Width of the second band of the optical superlattice −10 cos 2x − 10 cos 4x − 10 cos 8x

An atom on the infinite line has H = −d²/dx² + V with V = −10 cos 2x − 10 cos 4x − 10 cos 8x, of period π, in recoil units. Bound the width of band 2, counting the lowest as 1.

Bounds are rounded outwards (lower ones down, upper ones up). Percentages, and bounds on the width for this V, come from the printed numbers.

V is even, so by Floquet theory gap n lies between the levels aₙ and bₙ that grow out of cos nx and sin nx. Band 2 runs from max(a₁, b₁) to min(a₂, b₂), and bounding all four as below shows that these are b₁ and a₂. Adding the amplitudes gives V ≥ v = −30.

b₁ is the lowest level among sin x, sin 3x, sin 5x, …, where
V sin x = 5 sin x − 5 sin 5x + 5 sin 7x − 5 sin 9x
V sin 3x = −5 sin 7x − 5 sin 11x
V sin 5x = −5 sin x − 5 sin 7x − 5 sin 9x − 5 sin 13x
V sin 7x = 5 sin x − 5 sin 3x − 5 sin 5x − 5 sin 9x − 5 sin 11x − 5 sin 15x
V sin 9x = −5 sin x − 5 sin 5x − 5 sin 7x − 5 sin 11x − 5 sin 13x − 5 sin 17x
Twice the mean of f(H − E)g, for f and g up to sin 9x, is the matrix

  [6 − E, 0, −5, 5, −5]
  [0, 9 − E, 0, −5, 0]
  [−5, 0, 25 − E, −5, −5]
  [5, −5, −5, 49 − E, −5]
  [−5, 0, −5, −5, 81 − E]

At E = 4.02 its pivots in Gaussian elimination (exact in sign) are 1.98, 4.98, 8.35, 20.4 and −0.451. As one is negative, min–max gives b₁ < 4.02. On the omitted waves H − E ≥ q² + v − E, where q ≥ 11 is the wave number. So the Schur complement is at least the matrix minus Σ uuᵀ/(q² + v − E), with u each wave's column of couplings. For the lower bound take E = 3.99:

omitted | u | denominator
sin 11x | (0, −5, 0, −5, −5) | 121 − 30 − 3.99 = 87.01
sin 13x | (0, 0, −5, 0, −5) | 169 − 30 − 3.99 = 135.01
sin 15x | (0, 0, 0, −5, 0) | 225 − 30 − 3.99 = 191.01
sin 17x | (0, 0, 0, 0, −5) | 289 − 30 − 3.99 = 255.01

The entries that change are
(2, 2): 5.01 − 25/87.01 ≈ 4.7227
(2, 4): −5 − 25/87.01 ≈ −5.2873
(2, 5): 0 − 25/87.01 ≈ −0.2873
(3, 3): 21.01 − 25/135.01 ≈ 20.8248
(3, 5): −5 − 25/135.01 ≈ −5.1852
(4, 4): 45.01 − 25/87.01 − 25/191.01 ≈ 44.5918
(4, 5): −5 − 25/87.01 ≈ −5.2873
(5, 5): 77.01 − 25/87.01 − 25/135.01 − 25/255.01 ≈ 76.4395

The pivots become 2.01, 4.72, 8.39, 19.6 and 1.27. As none is negative, b₁ ≥ 3.99.

a₂ is the second level among 1, cos 2x, cos 4x, …, where
V × 1 = −10 cos 2x − 10 cos 4x − 10 cos 8x
V cos 2x = −5 − 5 cos 2x − 5 cos 4x − 10 cos 6x − 5 cos 10x
V cos 4x = −5 − 5 cos 2x − 5 cos 4x − 5 cos 6x − 5 cos 8x − 5 cos 12x
V cos 6x = −10 cos 2x − 5 cos 4x − 5 cos 8x − 5 cos 10x − 5 cos 14x
V cos 8x = −5 − 5 cos 4x − 5 cos 6x − 5 cos 10x − 5 cos 12x − 5 cos 16x
Up to cos 8x the matrix is

  [−2E, −10, −10, 0, −10]
  [−10, −1 − E, −5, −10, 0]
  [−10, −5, 11 − E, −5, −5]
  [0, −10, −5, 36 − E, −5]
  [−10, 0, −5, −5, 64 − E]

At E = 4.62 its pivots are −9.24, 5.20, 10.7, 8.57 and −0.137. As two are negative, a₂ < 4.62. For the lower bound take E = 4.36:

omitted | u | denominator
cos 10x | (0, −5, 0, −5, −5) | 100 − 30 − 4.36 = 65.64
cos 12x | (0, 0, −5, 0, −5) | 144 − 30 − 4.36 = 109.64
cos 14x | (0, 0, 0, −5, 0) | 196 − 30 − 4.36 = 161.64
cos 16x | (0, 0, 0, 0, −5) | 256 − 30 − 4.36 = 221.64

The entries that change are
(2, 2): −5.36 − 25/65.64 ≈ −5.7409
(2, 4): −10 − 25/65.64 ≈ −10.3809
(2, 5): 0 − 25/65.64 ≈ −0.3809
(3, 3): 6.64 − 25/109.64 ≈ 6.4120
(3, 5): −5 − 25/109.64 ≈ −5.2280
(4, 4): 31.64 − 25/65.64 − 25/161.64 ≈ 31.1045
(4, 5): −5 − 25/65.64 ≈ −5.3809
(5, 5): 59.64 − 25/65.64 − 25/109.64 − 25/221.64 ≈ 58.9183

The pivots become −8.72, 5.73, 10.6, 8.01 and 1.51. As only one is negative, a₂ ≥ 4.36.

So 0.34 ≤ a₂ − b₁ ≤ 0.63. With other numbers of waves in each sector:

waves | b₁ | a₂ | uncertainty/width | time
2 | [−8, 7] | [−15, 7] | 8311% | 2 ms
3 | [2.7, 4.8] | [0.4, 6.3] | 1797% | 4 ms
4 | [3.74, 4.41] | [3.9, 5.1] | 420% | 2 ms
5 | [3.996, 4.018] | [4.36, 4.62] | 63% | 2 ms
6 | [3.997, 4.016] | [4.442, 4.460] | 8.3% | 2 ms
7 | [4.0009, 4.0024] | [4.4449, 4.4532] | 2.2% | 3 ms
8 | [4.00106, 4.00169] | [4.44618, 4.44708] | 0.34% | 3 ms
9 | [4.0011262, 4.0011346] | [4.44627, 4.44646] | 0.045% | 3 ms
10 | [4.0011264, 4.0011333] | [4.4462950, 4.4463016] | 0.0030% | 3 ms
11 | [4.00112692, 4.00112718] | [4.4462954, 4.4462978] | 0.00060% | 2 ms

The width therefore lies in [0.44516822, 0.44517088], about 15% of the free value 4 − 1.

A band's Wannier function is centred on x = 0 if its two edges have the same parity, and on π/2 otherwise (Kohn, Zak). Certified with up to 24 waves, and rounded outwards:

band | bottom | top | centre
1 | a₀ ≥ −13.32944 | a₁ ≤ −13.32902 | 0
2 | b₁ ≥ 4.00112 | a₂ ≤ 4.44630 | π/2
3 | b₂ ≥ 6.66815 | b₃ ≤ 8.09020 | 0
4 | a₃ ≥ 11.65801 | a₄ ≤ 13.93298 | 0

Changing one amplitude:

amplitude of cos 8x | width of band 2
10 | [0.118, 0.119]
0 | [0.633, 0.634]
−5 | [0.970, 0.971]
−10 | [0.445, 0.446]
−20 | [0.100, 0.101]
−30 | [0.0235, 0.0236]